A moment hierarchy for spins 1/2 on a tube of 5 stacked hexagons

All 30 sites have spin s = 1/2. H = Σ J Sᵢ·Sⱼ over 54 bonds:
J = 1 on the path 1–2–…–6, the path 7–8–…–12, the path 13–14–…–18, the path 19–20–…–24, the path 25–26–…–30, 1–6, 1–7, 2–8, 3–9, 4–10, 5–11, 6–12, 7–12, 7–13, 8–14, 9–15, 10–16, 11–17, 12–18, 13–18, 13–19, 14–20, 15–21, 16–22, 17–23, 18–24, 19–24, 19–25, 20–26, 21–27, 22–28, 23–29, 24–30, 25–30
It has 1.1×10⁹ states and 24 site symmetries. Enclose its ground-state energy E₀.

Bounds are rounded outwards (lower ones down, upper ones up). Gaps and percentages come from the printed bounds.

Luttinger–Tisza. As a matrix, J + diag(μ) ⪰ 0 for μ = 3 on {1…6,25…30} and 4 on {7…24}. Then H + ½Σ μSᵢ² is a sum of squares, and E₀ ≥ −½Σ μ s(s+1) = −½(12×3×0.75 + 18×4×0.75) ≥ −40.500. With s² instead, unentangled states have ⟨H⟩ ≥ −13.500.

Or split H into solvable pieces and their symmetry images, and add up the minima. S(A) sums the spins on the sites A:
  0.5 S₇·S(1,8,12,13) ≥ −0.5×(1/2)×(2 + 1) = −0.75 [12 images]
  0.5 S₁₃·S(7,14,18,19) ≥ −0.5×(1/2)×(2 + 1) = −0.75 [6 images]
  0.5 S₁·S(2,6,7) ≥ −0.5×(1/2)×(3/2 + 1) = −0.625 [12 images]
Pairs in several pieces get their full J: 2×0.5 = 1 on 1–2, 1–7, 7–8, 7–13, 13–14 (and pairs equivalent by symmetry). So E₀ ≥ −12×0.75 − 6×0.75 − 12×0.625 = −21. Luttinger–Tisza's optimum would make 0.5 S₇·S(1,8,12,13) ≈ −1.50, below its minimum.

Singlets on 1–6, 2–3, 4–5, 7–13, 8–14, 9–15, 10–16, 11–17, 12–18, 19–25, 20–26, 21–27, 22–28, 23–29, 24–30 give E₀ ≤ −15×0.75 = −11.25.

Matrix-product states of spin 0 keeping 10, 30, 100 and 300 multiplets (16 s) certify E₀ ≤ −18.780, −19.035, −19.055 and −19.055. From below, minimize ⟨H⟩ over moments that obey ⟨O†O⟩ ≥ 0 for O in a growing span of operators, and two commutator conditions that any ground state meets. Quadratics are Sᵢ·Sⱼ, Sᵢ×Sⱼ and the symmetric traceless tensors SᵢᵃSⱼᵇ. Gaps are relative to the best trial energy, −19.055:
  the identity and the 30 spins, which is Luttinger–Tisza with the best μ (33 moments, <0.1 s): E₀ ≥ −40.500, gap 113%
  + quadratics on the 54 bonds (255 moments, 0.1 s): E₀ ≥ −19.904, gap 4.5%
  + quadratics on 150 pairs within distance 2 (1290 moments, 3 s): E₀ ≥ −19.680, gap 3.3%
  + ⟨[H, Sᵢ·Sⱼ×Sₖ]⟩ = 0 on connected sites (1290 moments, 2 s): no gain at this precision
  + ⟨[O†, [H, O]]⟩ ≥ 0 on bonds (1290 moments, 3 s): E₀ ≥ −19.664, gap 3.2%
So −0.6555 ≤ E₀/30 ≤ −0.6351. Entanglement gains at least −13.5 + 19.055 = 5.555, and the enclosure's width, 0.609, is 11% of that.

The quadratics gain 20.82 in reaching −19.680. That bound barely changes without Sᵢ·Sⱼ, falls to −20.218 (3% of the gain lost) without Sᵢ×Sⱼ and barely changes without the tensors.

Uncertified mean ⟨Sᵢ·Sⱼ⟩ in the last relaxation (trial state in brackets), for 120 of the 435 pairs:
  distance 1: −0.399 (−0.385) on 12 pairs like 1–2, −0.378 (−0.372) on 12 pairs like 1–7, −0.344 (−0.335) on 12 pairs like 7–8, −0.340 (−0.324) on 12 pairs like 7–13, −0.357 (−0.347) on 6 pairs like 13–14
  distance 2: 0.191 (0.189) on 12 pairs like 1–3, 0.214 (0.212) on 24 pairs like 1–8
  distance 3: −0.188 (−0.182) on 6 pairs like 1–4
  distance 4: 0.183 (0.158) on 12 pairs like 1–10
  distance 5: −0.170 (−0.148) on 12 pairs like 1–16
The pieces' gap of 10% arises as the trial state's unrounded correlations give 0.5 S₇·S(1,8,12,13) ≈ −0.68 against −0.75, 0.5 S₁₃·S(7,14,18,19) ≈ −0.67 against −0.75 and 0.5 S₁·S(2,6,7) ≈ −0.57 against −0.625.

With ⟨H⟩ at most the trial energy, quadratics and commutators certify that in any ground state ⟨Sᵢ·Sⱼ⟩, averaged over the 12 pairs like 7–13, is in [−0.412, −0.215], out of [−0.75, 0.25]. Likewise S(S+1) ≤ 8, so the total spin is at most 2. As no loop is frustrated, Lieb–Mattis does better, and gives exactly 0.